14 free fermions in a polyomino of 14 squares

· · · A B ·
· · · C D E
· · F G H I
J K L M N ·

A to N are unit squares. Spinless fermions fill the lowest 14 levels λₙ of the continuum −∇² in their union, which has hard walls. Bound each level and the total energy. How evenly do they spread?

Bounds are rounded outwards (lower ones down, upper ones up). Gaps and percentages come from the printed bounds.

With area 14, the Li–Yau bound on the sum is 2π×14²/14 ≥ 87.96. Cutting the region into rectangles, and freeing each side that isn't entirely wall, lowers every level. A rectangle's levels are π² times the sum of (half-waves/length)² along x and y:

piece | size | hard on | levels/π²
ABCDGHMN | 2×4 | bottom, top | 0 + (1/4)² = 1/16; 0 + (1/2)² = 1/4; (1/2)² + (1/4)² = 5/16; (1/2)² + (1/2)² = 1/2; 0 + (3/4)² = 9/16; (1/2)² + (3/4)² = 13/16; 0 + 1 = 1; 1 + (1/4)² = 17/16; (1/2)² + 1 = 5/4; 1 + (1/2)² = 5/4; too high: 0 + (5/4)² = 25/16
EI | 1×2 | right, bottom, top | (1/2)² + (1/2)² = 1/2; (1/2)² + 1 = 5/4; too high: (1/2)² + (3/2)² = 5/2
FL | 1×2 | bottom, top | 0 + (1/2)² = 1/4; 0 + 1 = 1; 1 + (1/2)² = 5/4; too high: 1 + 1 = 2
JK | 2×1 | left, bottom, top | (1/4)² + 1 = 17/16; too high: (3/4)² + 1 = 25/16

Hard partitions raise every level:

piece | size | levels/π²
ABCDGHMN | 2×4 | (1/2)² + (1/4)² = 5/16; (1/2)² + (1/2)² = 1/2; (1/2)² + (3/4)² = 13/16; 1 + (1/4)² = 17/16; (1/2)² + 1 = 5/4; 1 + (1/2)² = 5/4; 1 + (3/4)² = 25/16; (1/2)² + (5/4)² = 29/16; 1 + 1 = 2; too high: (3/2)² + (1/4)² = 37/16
EI, FL | 1×2 | 1 + (1/2)² = 5/4; 1 + 1 = 2; too high: 1 + (3/2)² = 13/4
JK | 2×1 | (1/2)² + 1 = 5/4; 1 + 1 = 2; too high: (3/2)² + 1 = 13/4

Crouzeix–Raviart levels μₙ on triangles of diameter at most h give 1/λₙ ≤ 1/μₙ + (0.1893h)² (Liu). This proves λ₁₆ ≥ 19.3, which lets the Lehmann–Goerisch method turn 15 piecewise polynomial Ritz functions into lower bounds. Level by level, there are four lower bounds and two upper ones:

n | ≥ cut | ≥ enclosing 6×4 box | ≥ Liu | ≥ Lehmann | ≤ Ritz | ≤ partitioned
1 | 0.61 | 0.89 | 2.01 | 2.03348 | 2.03350 | 3.09
2 | 2.46 | 1.71 | 3.77 | 3.79995 | 3.79997 | 4.94
3 | 2.46 | 2.74 | 5.19 | 5.24022 | 5.24024 | 8.02
4 | 3.08 | 3.08 | 6.52 | 6.58446 | 6.58449 | 10.49
5 | 4.93 | 3.56 | 7.71 | 7.79081 | 7.79084 | 12.34
6 | 4.93 | 4.93 | 9.81 | 9.95313 | 9.95319 | 12.34
7 | 5.55 | 5.00 | 10.27 | 10.40040 | 10.40046 | 12.34
8 | 8.01 | 5.82 | 11.41 | 11.52094 | 11.52100 | 12.34
9 | 9.86 | 6.64 | 11.71 | 11.85154 | 11.85161 | 12.34
10 | 9.86 | 6.85 | 12.92 | 13.10439 | 13.10447 | 15.43
11 | 10.48 | 7.47 | 13.94 | 14.15328 | 14.15341 | 17.89
12 | 10.48 | 8.01 | 14.75 | 14.96972 | 14.96986 | 19.74
13 | 12.33 | 9.32 | 16.73 | 17.00523 | 17.00565 | 19.74
14 | 12.33 | 9.93 | 17.20 | 17.47334 | 17.47486 | 19.74

Below, bracketing sums the cut and partitioned columns, and the finer Liu row and the last row sum theirs. The other rows are separate runs. Rows with a polynomial degree use Lehmann–Goerisch and Ritz, on meshes that are plain or graded towards the re-entrant corners. Liu's totals are compared with the last upper bound.

method | size | total ≥ | total ≤ | gap/upper | time
bracketing | 4 and 4 pieces | 97 | 181 | 46% | –
Liu, h = 0.50 | 316 edges | 122.5 | – | 16% | 60 ms
Liu, h = 0.13 | 5296 edges | 143.9 | – | 1.4% | 0.8 s
degree 2 | 93 functions | no bound, as Ritz value 15 is 20.85 | 153.1 | – | 9 ms
degree 3 | 223 functions | 141.2 | 146.6 | 3.7% | 40 ms
degree 3, graded | 631 functions | 144.4 | 146.3 | 1.3% | 70 ms
degree 5, graded | 2971 functions | 145.8808 | 145.8836 | 0.0019% | 0.3 s

A uniform gas would have 1.00 particles per unit area. The trial determinant has these densities, uncertified:

   ·    ·    · 0.88 0.89    ·
   ·    ·    · 1.08 1.36 0.84
   ·    · 0.77 1.36 1.38 0.80
0.71 0.92 1.08 1.09 0.84    ·